Sharing out the kinetic energy in H₅⁴⁺ as a piece of the triangular lattice

Nuclei 1–5, each of charge 1, are fixed in the xy plane at (0,0), (1,1), (3,1), (4,0) and (5,1), with x in units of 0.4 and y in units of 0.4√3. An electron in ℝ³, at distances r₁, …, r₅ from them, has H = −½Δ − 1/r₁ − … − 1/r₅ in atomic units. How well do fragments of fewer than 5 nuclei bound its ground energy E from below?

Bounds are rounded outwards (lower ones down, upper ones up). Gaps, and the percentages of them closed, come from the printed bounds.

The point group is Cs, and no two sites are equivalent. The distances are
site | to 1 | to 2 | to 3 | to 4 | to 5
1 | 0 | 0.8 | 1.39 | 1.6 | 2.12
2 | 0.8 | 0 | 0.8 | 1.39 | 1.6
3 | 1.39 | 0.8 | 0 | 0.8 | 0.8
4 | 1.6 | 1.39 | 0.8 | 0 | 0.8
5 | 2.12 | 1.6 | 0.8 | 0.8 | 0

If H is an average of Hamiltonians with charges on fewer sites, E is at least the average of their ground energies, since H's ground state is a trial state for each of these fragments. Single atoms do best with charge 5 each and the weights 1/5, 1/5, 1/5, 1/5 and 1/5, which gives E ≥ −12.5. For more sites, a search with linear programs picks weights, and charges in steps of 0.5. Beyond pairs it skips some sets of sites, favouring the most spread out. Pairs are certified in spheroidal coordinates, larger fragments by Birman–Schwinger.

With nearest-neighbour pairs:
−½Δ − 2.5/r₁ − 2.5/r₂ (sites 0.8 apart) ≥ −6.892, weight 2/5
−½Δ − 2.5/r₃ − 2.5/r₄ (sites 0.8 apart) ≥ −6.892, weight 1/5
−½Δ − 2.5/r₃ − 2.5/r₅ (sites 0.8 apart) ≥ −6.892, weight 1/5
−½Δ − 2.5/r₄ − 2.5/r₅ (sites 0.8 apart) ≥ −6.892, weight 1/5
The charges add up: (2/5)(2.5) = 1 on {1}; (2/5)(2.5) = 1 on {2}; (1/5)(2.5) + (1/5)(2.5) = 1 on {3}; (1/5)(2.5) + (1/5)(2.5) = 1 on {4}; (1/5)(2.5) + (1/5)(2.5) = 1 on {5}. So E ≥ −(2/5)(6.892) − (1/5)(6.892) − (1/5)(6.892) − (1/5)(6.892) ≥ −6.892.

With all pairs:
−½Δ − 2.5/r₁ − 2.5/r₃ (sites 1.39 apart) ≥ −5.317, weight 8/45
−½Δ − 2.5/r₁ − 2.5/r₅ (sites 2.12 apart) ≥ −4.431, weight 2/9
−½Δ − 2.5/r₂ − 2.5/r₄ (sites 1.39 apart) ≥ −5.317, weight 2/9
−½Δ − 2.5/r₂ − 2.5/r₅ (sites 1.6 apart) ≥ −4.976, weight 2/45
−½Δ − 3/r₂ − 3/r₅ ≥ −6.627, weight 1/9
−½Δ − 2.5/r₃ − 2/r₄ (sites 0.8 apart) ≥ −5.925, weight 2/9
The charges add up: (8/45)(2.5) + (2/9)(2.5) = 1 on {1}; (2/9)(2.5) + (2/45)(2.5) + (1/9)(3) = 1 on {2}; (8/45)(2.5) + (2/9)(2.5) = 1 on {3}; (2/9)(2.5) + (2/9)(2) = 1 on {4}; (2/9)(2.5) + (2/45)(2.5) + (1/9)(3) = 1 on {5}. So E ≥ −(8/45)(5.317) − (2/9)(4.431) − (2/9)(5.317) − (2/45)(4.976) − (1/9)(6.627) − (2/9)(5.925) ≥ −5.386.

With triples:
−½Δ − 2/r₁ − 2/r₃ − 1/r₄ (sites 1.39, 1.6, 0.8 apart) ≥ −4.838, weight 1/3
−½Δ − 2/r₁ − 1.5/r₃ − 1.5/r₅ (sites 1.39, 2.12, 0.8 apart) ≥ −4.402, weight 1/6
−½Δ − 2/r₂ − 1.5/r₃ − 1.5/r₅ (sites 0.8, 1.6, 0.8 apart) ≥ −5.316, weight 1/18
−½Δ − 2/r₂ − 1.5/r₄ − 1.5/r₅ (sites 1.39, 1.6, 0.8 apart) ≥ −4.647, weight 4/9
The charges add up: (1/3)(2) + (1/6)(2) = 1 on {1}; (1/18)(2) + (4/9)(2) = 1 on {2}; (1/3)(2) + (1/6)(1.5) + (1/18)(1.5) = 1 on {3}; (1/3)(1) + (4/9)(1.5) = 1 on {4}; (1/6)(1.5) + (1/18)(1.5) + (4/9)(1.5) = 1 on {5}. So E ≥ −(1/3)(4.838) − (1/6)(4.402) − (1/18)(5.316) − (4/9)(4.647) ≥ −4.707.

With quadruples:
−½Δ − 0.5/r₁ − 1/r₂ − 1.5/r₃ − 1.5/r₄ (sites 0.8, 1.39, 1.6, 0.8, 1.39, 0.8 apart) ≥ −4.475, weight 1/4
−½Δ − 1/r₁ − 1/r₂ − 1/r₃ − 1.5/r₅ (sites 0.8, 1.39, 2.12, 0.8, 1.6, 0.8 apart) ≥ −3.868, weight 1/4
−½Δ − 0.5/r₁ − 2/r₂ − 1.5/r₄ − 1.5/r₅ (sites 0.8, 1.6, 2.12, 1.39, 1.6, 0.8 apart) ≥ −5.040, weight 1/4
−½Δ − 2/r₁ − 1.5/r₃ − 1/r₄ − 1/r₅ (sites 1.39, 1.6, 2.12, 0.8, 0.8, 0.8 apart) ≥ −5.017, weight 1/4
The charges add up: (1/4)(0.5) + (1/4)(1) + (1/4)(0.5) + (1/4)(2) = 1 on {1}; (1/4)(1) + (1/4)(1) + (1/4)(2) = 1 on {2}; (1/4)(1.5) + (1/4)(1) + (1/4)(1.5) = 1 on {3}; (1/4)(1.5) + (1/4)(1.5) + (1/4)(1) = 1 on {4}; (1/4)(1.5) + (1/4)(1.5) + (1/4)(1) = 1 on {5}. So E ≥ −(1/4)(4.475) − (1/4)(3.868) − (1/4)(5.040) − (1/4)(5.017) ≥ −4.600.

All 5 nuclei together, with 10 Sturmian shells each, give −4.4501 ≤ E ≤ −4.4456 in 1.1 s. Gaps are measured from −4.4456.
fragments | site sets tried | lower | gap/(−E) | previous gap closed | added time
atoms | 5 | −12.5 | 181% | – | –
nearest-neighbour pairs | 5 | −6.892 | 55% | 70% | 70 ms
all pairs | 10 | −5.386 | 21% | 62% | 0.2 s
triples | 7 | −4.707 | 5.9% | 72% | 8.1 s
quadruples | 4 | −4.600 | 3.5% | 41% | 18 s

By weight, the chosen pairs are 1.45 apart, against 1.21 over all 10 pairs. Searching again without one pair takes −5.386 to −5.551 for {1,3}, −5.447 for {2,5}, −5.447 for {3,4}, −5.428 for {1,5} and −5.428 for {2,4}. The pair bound lets each fragment choose its own state, with these uncertified moments:
state | ⟨−½Δ⟩ | ⟨1/r⟩ at 1 | ⟨1/r⟩ at 2 | ⟨1/r⟩ at 3 | ⟨1/r⟩ at 4 | ⟨1/r⟩ at 5
{1,3}, charges 2.5, 2.5 | 2.82 | 1.63 | – | 1.63 | – | –
{1,5}, charges 2.5, 2.5 | 2.79 | 1.44 | – | – | – | 1.44
{2,4}, charges 2.5, 2.5 | 2.82 | – | 1.63 | – | 1.63 | –
{2,5}, charges 2.5, 2.5 | 2.74 | – | 1.54 | – | – | 1.54
{2,5}, charges 3, 3 | 3.95 | – | 1.76 | – | – | 1.76
{3,4}, charges 2.5, 2 | 3.45 | – | – | 2.34 | 1.76 | –
all 5 | 1.6 | 0.834 | 1.19 | 1.61 | 1.30 | 1.15
On average they pay 3.08 of kinetic energy for 8.47 of attraction, where the real state pays 1.6 for 6.0.

The nuclei repel by at least 9.415, so the −6.892 from nearest-neighbour pairs, unlike the atoms' bound, puts this geometry above −0.5, the energy of hydrogen and 4 distant bare nuclei.